Model of an ion on sidebands of two modes: seventh level of a sector

A doublet (σz = ±1, σ₊ = σ₋† = |↑⟩⟨↓|) couples to untruncated oscillators a and b. In units of a's quantum,
H = a†a + 1.25b†b + σz + 0.1(a²σ₊ + a†²σ₋) + (b†σ₊ + bσ₋).
Enclose the seventh-lowest eigenvalue E among the states that H connects to |0,0,↓⟩ (no quanta in a, none in b).

Bounds are rounded outwards (lower ones down, upper ones up). Gaps come from the printed numbers.

a²σ₊ annihilates |0,0,↓⟩, and b†σ₊ and a†²σ₋ alternately generate |0,0,↓⟩, |0,1,↑⟩, |2,1,↓⟩, |2,2,↑⟩, |4,2,↓⟩, …. In this chain d(n) = ⟨n|H|n⟩ and β(n) = ⟨n−1|H|n⟩², counting sites from 0.
|2j,j,↓⟩: d(2j) = 2j + 1.25j − 1 = 3.25j − 1, β(2j) = 0.01(2j)(2j−1).
|2j,j+1,↑⟩: d(2j+1) = 2j + 1.25(j+1) + 1 = 3.25j + 2.25, β(2j+1) = j+1.
Thus d = −1, 2.25, 2.25, 5.5, 5.5, 8.75, 8.75, 12, … and β = 0, 1, 0.02, 2, 0.12, 3, 0.3, 4, ….

For any weight q > 0, a link can lower the energy by at most qψ(n)² + (β/q)ψ(n−1)², by a completed square. So H ≥ diag R, with R(n) = d(n) − q(n) − β(n+1)/q(n+1) and q(0) = 0. For the tail, q(2j) = 0.16(2j) and q(2j+1) = j+1 give
R(2j) = 3.25j − 1 − 0.16(2j) − 1 = 2.93j − 2,
R(2j+1) = 3.25j + 2.25 − (j+1) − 0.0625(2j+1) = 2.125j + 1.1875.
Beyond site 10, R(n) ≥ R(11) = 11.8125 ≥ x = 9.594, so there the pivots of H − x, eliminated inwards by p(n) = d(n) − x − β(n+1)/p(n+1), are at least q(n). From q(11) = 6, rounding down:
p(10): 5.656 − 6/6 → 4.656
p(9): 5.656 − 0.9/4.656 → 5.462
p(8): 2.406 − 5/5.462 → 1.49
p(7): 2.406 − 0.56/1.49 → 2.03
p(6): −0.844 − 4/2.03 → −2.815
p(5): −0.844 + 0.3/2.815 → −0.738
p(4): −4.094 + 3/0.738 → −0.029
p(3): −4.094 + 0.12/0.029 → 0.043
p(2): −7.344 − 2/0.043 → −53.856
p(1): −7.344 + 0.02/53.856 → −7.344
p(0): −10.594 + 1/7.344 → −10.458
With six negative pivots, Sylvester's law of inertia allows at most six levels below x, so E ≥ 9.594.

Cutting the chain after site 10 can only raise each level (Ritz). At x = 9.596, rounding up:
p(10): 5.654 → 5.654
p(9): 5.654 − 0.9/5.654 → 5.495
p(8): 2.404 − 5/5.495 → 1.495
p(7): 2.404 − 0.56/1.495 → 2.03
p(6): −0.846 − 4/2.03 → −2.816
p(5): −0.846 + 0.3/2.816 → −0.739
p(4): −4.096 + 3/0.739 → −0.036
p(3): −4.096 + 0.12/0.036 → −0.762
p(2): −7.346 + 2/0.762 → −4.721
p(1): −7.346 + 0.02/4.721 → −7.341
p(0): −10.596 + 1/7.341 → −10.459
Seven are negative, so E < 9.596.

Likewise, with more digits and enough sites to converge, for levels 1 to 8:
level | uncoupled | lower | upper
1 | −1 | −1.2836 | −1.2835
2 | 2.25 | 1.6974 | 1.6975
3 | 2.25 | 2.5517 | 2.5518
4 | 5.5 | 4.6753 | 4.6754
5 | 5.5 | 6.0889 | 6.0890
6 | 8.75 | 7.6720 | 7.6721
7 | 8.75 | 9.5948 | 9.5949
8 | 12 | 10.6892 | 10.6893
Levels 2 and 3 stay at least 0.854 apart.

Levels 6 to 8 have the mean spacing D ≈ 1.51. Each row is a separate certificate, whose pivots keep more digits than the worked ones.
last site kept | lower (pivots) | upper (chain cut there) | gap/D | time
6 | 7.56 (tail) | 9.76 | 1.5 | 3 ms
7 | 9.593 | 9.606 | 0.0086 | 5 ms
8 | 9.5941 | 9.5990 | 0.0032 | 4 ms
9 | 9.59431 | 9.59506 | 5.0e-4 | 4 ms
11 | 9.5948396 | 9.5948422 | 1.7e-6 | 5 ms
12 | 9.594841614 | 9.594841680 | 4.4e-8 | 4 ms
(tail): set by the least R further out.

The uncertified eigenvector's largest weights are 78.8% on |4,3,↑⟩, 14.3% on |4,2,↓⟩ and 3.0% on |6,3,↓⟩, with ⟨a†a⟩ ≈ 4.15, ⟨b†b⟩ ≈ 2.89 and ⟨σz⟩ ≈ 0.639.